Band minimum with Rashba spin–orbit coupling and a Zeeman term, in an oblique lattice with plane group p1

A spin-½ particle in the infinite plane has H = p² + p₁σy − p₂σx + 0.1 σz + V, where p₁ and p₂ are the components of −i∇ along ∇x and across it (on the side of ∇y), and

V = −0.2 C₁ − 0.2 C₂ + 0.2 C₃
C₁ = sin x
C₂ = cos y
C₃ = cos(x + y)

The coordinates are the phases bᵢ·r of the cell's reciprocal basis, so ∇² = ∂x² + 0.5∂x∂y + 1.25∂y², with energies in units of ħ²b₁²/2m. Reciprocal vectors G = (h, j) have integer entries, and |G|² = h² + 0.5hj + 1.25j². Bound its least energy E₁ over all Bloch vectors. Γ is the point k = 0.

Bounds are rounded outwards (lower ones down, upper ones up), and squared distances are rounded up. Percentages come from the printed numbers.

Term by term V ≥ −(0.2×1 + 0.2×1 + 0.2×1) = −0.6, and subdividing the cell proves V ≥ v = −0.52. First bound E₀, the least energy of p² + V, whose eigenfunction is positive and so fully symmetric.

function | t = p² | mean square
f₁ = 1 | 0 | 1
f₂ = sin x | 1 | 1/2
f₃ = cos y | 1.25 | 1/2
f₄ = sin y | 1.25 | 1/2
f₅ = sin(x − y) | 1.75 | 1/2
f₆ = cos(x + y) | 2.75 | 1/2
f₇ = sin(x + y) | 2.75 | 1/2
f₈ = cos 2x | 4 | 1/2
f₉ = sin(2x + y) | 6.25 | 1/2

C₁f₁ = f₂
C₂f₁ = f₃
C₃f₁ = f₆
Vf₁ = −0.2 f₂ − 0.2 f₃ + 0.2 f₆
C₁f₂ = (1/2) f₁ − (1/2) f₈
C₂f₂ = (1/2) f₅ + (1/2) f₇
C₃f₂ = −(1/2) f₄ + (1/2) f₉
Vf₂ = −0.1 f₁ − 0.1 f₄ − 0.1 f₅ − 0.1 f₇ + 0.1 f₈ + 0.1 f₉

Orthogonal to f₁ and f₂, p² + V ≥ t + v ≥ 1 − 0.52 = 0.48. So E = −0.054 is a lower bound if the Schur complement of p² + V − E on f₁ and f₂ is nonnegative. Each other function lowers that by at most the product of its couplings over t + v − E, which leaves [[a, b], [b, c]], with
a = 0.054 − 0.02/0.784 − 0.02/2.284 ≥ 0.0197
c = 0.527 − 0.005/0.784 − 0.005/1.284 − 0.005/2.284 − 0.005/3.534 − 0.005/5.784 ≥ 0.5122
b = −0.1
As a > 0 and ac ≥ b², E₀ ≥ −0.054. From above, f₁ + u f₂ has energy (−0.2 u + 0.5 u²)/(1 + 0.5 u²), and u = 0.2 gives E₀ ≤ −0.019. More functions give −0.0431 ≤ E₀ ≤ −0.0430.

Without V the least energy is min [p² − √(p² + 0.01)] = −0.26, so E₁ ≥ −0.780. Multiplying the minimizing spinor plane wave by that eigenfunction gives E₁ ≤ E₀ − 0.26 ≤ −0.303. Completing squares, H = (p₁ + 0.5σy)² + (p₂ − 0.5σx)² − 0.5 + 0.1σz + V. A gauge field, even a matrix one, can't bring the kinetic energy below that of the spinor's modulus, so this diamagnetic inequality gives E₁ ≥ E₀ − 0.5 − 0.1 ≥ −0.644. Or give a share s of p² to the spin terms and the rest to V, and add the two parts' least energies. These rows include the best of s = 0.1, 0.2, …, 0.9:

s | spin part ≥ | lattice part ≥ | E₁ ≥
0.5 | −0.505 | −0.085 | −0.590
0.7 | −0.365 | −0.135 | −0.500
0.9 | −0.287 | −0.267 | −0.554

The zone is a polygon with corners (23/38, −8/19), (15/38, 8/19), (15/38, −11/19), (−15/38, 11/19), (−15/38, −8/19) and (−23/38, 8/19). Keep 82 spinor waves, and use H ≥ p² − |p| − 0.62 on the rest, with |p| ≥ |G| − max |k|, in a Schur complement at energy 0.5, to get a lower matrix. Cut the domain into cells, and let μ be the lower matrix's least eigenvalue at k, which is at most the lowest band there. For any point c, μ − |k − c|² is concave in k, so its least value at the corners bounds the whole cell. With rounded entries, eight triangles give E₁ ≥ −0.607:

corners | μ there | c | squared distance to c | least difference
(0, 0), (−15/38, −8/19), (−23/38, 8/19) | −0.226, −0.351, −0.351 | (−0.5, 0) | 0.250, 0.211, 0.211 | −0.562
(0, 0), (−15/38, 11/19), (−23/38, 8/19) | −0.226, −0.351, −0.351 | (−0.33, 0.33) | 0.191, 0.074, 0.074 | −0.425
(2/19, 3/38), (−15/38, 11/19), (0, 0) | −0.259, −0.351, −0.226 | (−0.2, 0.38) | 0.161, 0.069, 0.183 | −0.420
(2/19, 3/38), (15/38, 8/19), (−15/38, 11/19) | −0.259, −0.351, −0.351 | (0, 0.5) | 0.211, 0.149, 0.149 | −0.500
(23/38, −8/19), (−15/38, −8/19), (0, 0) | −0.351, −0.351, −0.226 | (0.11, −0.42) | 0.246, 0.256, 0.210 | −0.607
(23/38, −8/19), (2/19, 3/38), (0, 0) | −0.351, −0.259, −0.226 | (0.41, −0.22) | 0.070, 0.160, 0.184 | −0.421
(23/38, −8/19), (15/38, −11/19), (−15/38, −8/19) | −0.351, −0.351, −0.351 | (0.11, −0.42) | 0.246, 0.091, 0.256 | −0.607
(23/38, −8/19), (15/38, 8/19), (2/19, 3/38) | −0.351, −0.351, −0.259 | (0.5, 0) | 0.211, 0.211, 0.149 | −0.562

Ritz's value at about (−0.561, 0.294), found by the bisection below, gives E₁ ≤ −0.357551. The slack is the distance to the best upper bound, as a share of E₀ − E₁ ≈ 0.315. Now bisect the worst cell repeatedly, each half keeping its parent's bound if that is better. Here the corner values and distances aren't rounded.

method | E₁ ≥ | slack | time
diamagnetic | −0.644 | 91% | –
sharing, s = 0.7 | −0.500 | 45% | –
four triangles | −0.811 | 144% | 14 ms
eight triangles | −0.601 | 77% | 38 ms
30 triangles | −0.399 | 13% | 0.2 s
120 triangles | −0.35805 | 0.16% | 0.8 s
500 triangles | −0.357552 | 0.00032% | 3.7 s

So −0.357552 ≤ E₁ ≤ −0.357551. At Γ the band is at least −0.226, so the minimum isn't there. The spin terms gain between 1.20 and 1.21 times what they do without V. At other couplings:

spin–orbit terms times | E₀ − E₁ | without V | a near-best k
0.5 | [0.110, 0.113] | 0.103 | (−0.13, 0.13)
1 | [0.314, 0.315] | 0.260 | (−0.56, 0.29)
1.5 | [0.667, 0.668] | 0.567 | (−0.40, 0.43)